Local energies of the spin-½ XYZ chain

Each site n ∈ ℤ has a spin Sₙ of length ½ (ħ = 1), and

H = Σₙ [−SˣₙSˣₙ₊₁ − 0.25 SʸₙSʸₙ₊₁ − 2 SᶻₙSᶻₙ₊₁].

Bound the ground-state energy per site, e, by Barta's inequality with Jastrow functions.

Bounds are rounded outwards (lower ones down, upper ones and ⟨H⟩ up), but a fraction's decimal after ≈ is rounded to the nearest. Gaps come from the printed bounds.

No off-diagonal element in the z basis is positive. The ground state is then nonnegative, so for any ψ > 0, e is an average of the local energy Hψ/ψ per site over configurations, and at least its minimum.

For ψ = 1 the local energy is −0.6875 on the repeated pattern ↑, 0.1875 on ↑↓, −5/48 on ↑↑↓ and −0.25 on ↑↑↑↓, and a search of all patterns finds nothing lower than −0.6875.

For ψ = Πₙ u^(2 SᶻₙSᶻₙ₊₁), lowering Sᶻₙ and lowering Sᶻₙ₊₁ multiplies ψ by u^(−2Sᶻₙ₋₁ − 2Sᶻₙ₊₂); lowering Sᶻₙ and raising Sᶻₙ₊₁, by u^(−2Sᶻₙ₋₁ + 2Sᶻₙ₊₂) (with the values before the move).

pattern | local energy | at u = 7/4
↑ | −0.5 − 0.1875u⁻² | −0.5612
↑↓ | 0.5 − 0.3125u² | −0.4570
↑↑↓ | −1/24 − 0.0625u² | −0.2331
↑↑↑↓ | −0.25 | −0.2500
↑↑↓↓ | −0.15625u⁻² − 0.09375u² | −0.3381

Each piece of the local energy depends on at most four consecutive spins, so a configuration is a path through overlapping words, and the lowest is a cycle. The table shows a few, including the lowest from a search of them all, the pattern ↑, so e ≥ −55/98 ≈ −0.5612.

For ψ = Πₙ u^(2 SᶻₙSᶻₙ₊₁) v^(2 SᶻₙSᶻₙ₊₂), lowering Sᶻₙ and lowering Sᶻₙ₊₁ multiplies ψ by u^(−2Sᶻₙ₋₁ − 2Sᶻₙ₊₂) v^(−2Sᶻₙ₋₂ − 2Sᶻₙ₋₁ − 2Sᶻₙ₊₂ − 2Sᶻₙ₊₃); lowering Sᶻₙ and raising Sᶻₙ₊₁, by u^(−2Sᶻₙ₋₁ + 2Sᶻₙ₊₂) v^(−2Sᶻₙ₋₂ + 2Sᶻₙ₋₁ − 2Sᶻₙ₊₂ + 2Sᶻₙ₊₃).

pattern | local energy | at u = 2, v = 16/15
↑ | −0.5 − 0.1875u⁻²v⁻⁴ | −0.53621
↑↓ | 0.5 − 0.3125u²v⁻⁴ | −0.4656
↑↑↓ | 1/6 − (5/24)v² − 0.0625u² | −0.3204
↑↑↑↓ | −0.25 | −0.2500
↑↑↓↓ | −0.15625u⁻²v⁴ − 0.09375u²v⁴ | −0.5360

With words of six spins, the search finds no cycle below the pattern ↑, so e ≥ −0.5363.

For ψ = Πₙ u^(2 SᶻₙSᶻₙ₊₁) v^(2 SᶻₙSᶻₙ₊₂) w^(2 SᶻₙSᶻₙ₊₃), lowering Sᶻₙ and lowering Sᶻₙ₊₁ multiplies ψ by u^(−2Sᶻₙ₋₁ − 2Sᶻₙ₊₂) v^(−2Sᶻₙ₋₂ − 2Sᶻₙ₋₁ − 2Sᶻₙ₊₂ − 2Sᶻₙ₊₃) w^(−2Sᶻₙ₋₃ − 2Sᶻₙ₋₂ − 2Sᶻₙ₊₃ − 2Sᶻₙ₊₄); lowering Sᶻₙ and raising Sᶻₙ₊₁, by u^(−2Sᶻₙ₋₁ + 2Sᶻₙ₊₂) v^(−2Sᶻₙ₋₂ + 2Sᶻₙ₋₁ − 2Sᶻₙ₊₂ + 2Sᶻₙ₊₃) w^(−2Sᶻₙ₋₃ + 2Sᶻₙ₋₂ − 2Sᶻₙ₊₃ + 2Sᶻₙ₊₄).

pattern | local energy | at u = 9/5, v = 11/10, w = 11/10
↑ | −0.5 − 0.1875u⁻²v⁻⁴w⁻⁴ | −0.5270
↑↓ | 0.5 − 0.3125u²v⁻⁴w⁴ | −0.5125
↑↑↓ | 1/6 − (5/24)v²w⁻⁴ − 0.0625u²w⁻⁴ | −0.1438
↑↑↑↓ | −0.09375w⁻² − 0.15625w² | −0.2665
↑↑↓↓ | −0.15625u⁻²v⁴ − 0.09375u²v⁴ | −0.5153
↑↑↑↓↓ | −0.1 − 0.125u⁻²v²w² − 0.075v²w² − 0.0375u²v⁴w⁴ | −0.5267

With words of eight spins, the search finds no cycle below the pattern ↑, so e ≥ −0.5270.

A matrix-product state of bond dimension 16 gives e ≤ −0.51834. Each row below optimizes one factor for every product of z components of its type and of even degree. The factors printed above were simplified, so a row of the same type can do better. A gap is the distance to −0.51834 as a fraction of |e| ≈ 0.51834.

products | factors | e ≥ | gap | some lowest patterns | ⟨H⟩ in ψ | time
pairs, distance ≤ 1 | 1 | −0.556 | 7.3% | ↑, ↑↓ | −0.423 | 0.01 s
pairs, distance ≤ 2 | 2 | −0.536 | 3.4% | ↑, ↑↓, ↑↑↓↓ | −0.448 | 0.01 s
pairs, distance ≤ 3 | 3 | −0.5267 | 1.6% | ↑, ↑↓, ↑↑↓↓ | −0.454 | 0.01 s
pairs, distance ≤ 4 | 4 | −0.5230 | 0.90% | ↑, ↑↓, ↑↑↓↓ | −0.466 | 0.02 s
pairs, distance ≤ 5 | 5 | −0.5222 | 0.74% | ↑, ↑↓, ↑↑↑↑↓↓ | −0.468 | 0.04 s
pairs, distance ≤ 6 | 6 | −0.5217 | 0.65% | ↑, ↑↓, ↑↑↑↑↑↑↓↓ | not computed | 0.1 s
degree ≤ 4, distance ≤ 5 | 15 | −0.5196 | 0.24% | ↑, ↓, ↑↑↓ | −0.494 | 0.2 s
degree ≤ 4, distance ≤ 6 | 26 | −0.51926 | 0.18% | ↑, ↓, ↑↑↓↓ | not computed | 1 s

So local energies and that state give −0.51926 ≤ e ≤ −0.51834. The lower bound comes from the optimized factors of the row “degree ≤ 4, distance ≤ 6”, by a separate certificate that is not printed. For comparison, locally translation-invariant density matrices on seven spins give e ≥ −0.51921 (0.5 s). Altogether, with those density matrices, −0.51921 ≤ e ≤ −0.51834.